Bounds on the magnetization curve of the mixed-spin (1, 1/2) Heisenberg antiferromagnet on a bond-depleted simple cubic lattice, J = (1, 1, 1, 1)

Spins 1 (A sites) and 1/2 (B sites) sit on an infinite simple cubic lattice with 1/3 of its bonds removed. Its 3D cell has four sites (A1, A2, B1, B2), and A1(1,0,0) is A1 shifted by (1,0,0) cells. Each cell's eight bonds form four symmetry classes:
class 1, J₁ = 1: A1–A1(1,0,0), A1–A1(0,1,0), A2–A2(1,0,0), A2–A2(0,1,0) (making sheets)
class 2, J₂ = 1: B1–B2 (making dimers)
class 3, J₃ = 1: A1–B2(0,0,−1), A2–B1 (making dimers)
class 4, J₄ = 1: A1–A2 (making dimers)
H = Σ J Sᵢ·Sⱼ − h Σ Sᶻᵢ counts each bond once, with ħ = 1. Bound the ground-state energy per site e at every h ≥ 0, and the field h* at which all spins become polarized.

Decimal bounds and ranges are rounded outwards (lower ends down, upper ends up). Gaps and the trial energy's size come from the rounded bounds.

Let c₁, c₂, c₃, c₄ be the mean of ⟨S·S⟩ over each class, and m that of ⟨Sᶻ⟩, which by site letter is m = (1/2)m(A) + (1/2)m(B). Then e = c₁ + (1/4)c₂ + (1/2)c₃ + (1/4)c₄ − hm. A piece with total spin T has Tᶻ ≤ T, so any rising line under its levels, plotted against T, is an operator inequality in Tᶻ. Averaged over the piece's symmetry copies, it holds for these means in any state. S₁, S₂, … are a piece's spins as listed, and a sum of spins shares its letter with its quantum number.

The bond A1–A1(1,0,0) has levels −2, −1, 1 at T = 0, 1, 2, so c₁ ≥ max[−2, 2m(A) − 2, 4m(A) − 3].
The bond B1–B2 has levels −3/4, 1/4 at T = 0, 1, so c₂ ≥ max[−3/4, 2m(B) − 3/4].
The bond B2(0,0,−1)–A1 has levels −1, 1/2 at T = 1/2, 3/2, so c₃ ≥ max[−1, (3/2)m(A) + (3/2)m(B) − 7/4].
The bond A1–A2 likewise gives c₄ ≥ max[−2, 2m(A) − 2, 4m(A) − 3].
(a) On the six-arm star {A1, B2(0,0,−1), A2, A1(1,0,0), A1(−1,0,0), A1(0,1,0), A1(0,−1,0)}, K = S₂+…+S₇ and T = S₁+K give S₁·K = (1/2)T(T+1) − (1/2)K(K+1) − 1. Its lowest level for each T is −5/2, −7/2, −9/2, −11/2, −13/2, −1, 11/2 at T = 1/2, 3/2, 5/2, 7/2, 9/2, 11/2, 13/2, and Tᶻ averages to 6m(A) + m(B). So
  4c₁ + c₃ + c₄ ≥ max[−13/2, 33m(A) + (11/2)m(B) − 125/4, 39m(A) + (13/2)m(B) − 147/4].
(b) On the square {A1, A1(1,1,0), A1(1,0,0), A1(0,1,0)} (opposite corners first), K = S₁+S₂, L = S₃+S₄ and T = K+L give K·L = (1/2)T(T+1) − (1/2)L(L+1) − (1/2)K(K+1). Its lowest level for each T is −6, −5, −3, 0, 4 at T = 0, 1, 2, 3, 4, and Tᶻ averages to 4m(A). So
  4c₁ ≥ max[−6, 4m(A) − 6, 8m(A) − 7, 12m(A) − 9, 16m(A) − 12].
(c) On the two-arm star {A1, B2(0,0,−1), A2}, K = S₂+S₃ and T = S₁+K give S₁·K = (1/2)T(T+1) − (1/2)K(K+1) − 1. Its lowest level for each T is −5/2, −1, 3/2 at T = 1/2, 3/2, 5/2, and Tᶻ averages to 2m(A) + m(B). So
  c₃ + c₄ ≥ max[−5/2, 3m(A) + (3/2)m(B) − 13/4, 5m(A) + (5/2)m(B) − 19/4].
(d) The two-arm star {A1, B2(0,0,−1), A1(1,0,0)} has the levels of (c), and Tᶻ averages to 2m(A) + m(B). So
  c₁ + c₃ ≥ max[−5/2, 3m(A) + (3/2)m(B) − 13/4, 5m(A) + (5/2)m(B) − 19/4].

Minimizing e under these, with c₁ ≤ 1, c₂ ≤ 1/4, c₃ ≤ 1/2, c₄ ≤ 1, |m(A)| ≤ 1 and |m(B)| ≤ 1/2, gives a broken line:
h | optimal c₁, c₂, c₃, c₄ | optimal m(A), m(B) | e ≥
0 to 22/19 | −47/44, −3/4, −1, −27/22 | 15/44, 0 | −33/16 − (15/88)h
22/19 to 37/19 | −11/10, −31/60, −1, −11/10 | 13/40, 7/60 | −481/240 − (53/240)h
37/19 to 6 | −53/44, 1/4, −21/44, −53/44 | 3/11, 1/2 | −37/22 − (17/44)h
6 to 19/2 | −3/4, 1/4, −1/4, −3/4 | 1/2, 1/2 | −1 − (1/2)h
19/2 to 11 | 0, 1/4, 1/4, 0 | 3/4, 1/2 | 3/16 − (5/8)h
above 11 | 1, 1/4, 1/2, 1 | 1, 1/2 | 25/16 − (3/4)h
As e is concave in h, and its slope is at least −3/4, only the corners need proof, each by a positive combination of the inequalities. For example:
  h = 0: e = (1/4)c₂ + (1/4)c₃ + (1/4)(4c₁ + c₃ + c₄) ≥ −3/16 − 1/4 − 13/8 = −33/16
  h = 6: e = (7/4)(−m(B)) + (1/4)(c₂ − 2m(B)) + (3/4)(c₁ − 2m(A)) + (1/8)(2c₃ + 2c₄ − 6m(A) − 3m(B)) + (1/8)(2c₁ + 2c₃ − 6m(A) − 3m(B)) ≥ −7/8 − 3/16 − 21/16 − 13/16 − 13/16 = −4
  h = 11: e = (15/4)(−m(B)) + (3/4)(c₁ − 4m(A)) + (1/4)(c₂ − 2m(B)) + (1/8)(2c₃ + 2c₄ − 10m(A) − 5m(B)) + (1/8)(2c₁ + 2c₃ − 10m(A) − 5m(B)) ≥ −15/8 − 9/4 − 3/16 − 19/16 − 19/16 = −107/16

Trial states give upper bounds. In the cone state the spins have azimuth 0° at A1, 180° at A2, 0° at B1, 180° at B2, advancing by 180°, 180° and 0° per cell along the axes, and one polar angle θ. So e ≤ −(25/16) sin²θ + (25/16) cos²θ − (3/4)h cos θ, which is least at cos θ = (3/25)h, up to 1.
State 1 has all spins up: c₁ = 1, c₂ = 1/4, c₃ = 1/2, c₄ = 1 and m = 3/4, so e ≤ 25/16 − (3/4)h.

The pieces are added one at a time below. Gaps are relative to 1.562, the size of the trial energy at h = 0. The last column is what the inequalities allow once e is at most the trial energy, before that is rounded.
h | e ≥ from bonds | with (a) | with (b) | with (c) | with (d) | e ≤ | gap | m over its saturated value
0 | −3.188 | −2.063 | −2.063 | −2.063 | −2.063 | −1.562 (cone) | 32% | ≤ 0.55
2 | −3.438 | −2.558 | −2.503 | −2.483 | −2.455 | −1.742 (cone) | 46% | ≤ 0.72
4 | −3.938 | −3.449 | −3.308 | −3.256 | −3.228 | −2.282 (cone) | 61% | 0.07 to 0.84
6 | −4.438 | −4.340 | −4.112 | −4.029 | −4.000 | −3.182 (cone) | 52% | 0.25 to 0.94
8 | −5.313 | −5.313 | −5.063 | −5.000 | −5.000 | −4.442 (cone) | 36% | 0.44 to 1.00
10 | −6.313 | −6.313 | −6.125 | −6.094 | −6.063 | −5.937 (state 1) | 8.1% | 0.64 to 1.00

Above h = 11 the lower bound equals the polarized state's energy, so h* ≤ 11. The cone is lower than that state up to h = 25/3. Small tilts εu, with u = −7, 7, −1, 1 on A1, A2, B1, B2 and reversed with each step along the first or second axis, do better. As Σ(uᵢ − uⱼ)² is 784, 4, 128 and 196 by class, they change a cell's energy by ε²/2 times hΣSᵢuᵢ² − ΣJSᵢSⱼ(uᵢ − uⱼ)² = 99h − 1045, which is negative for h < 95/9. So 10.555 ≤ h* ≤ 11.000.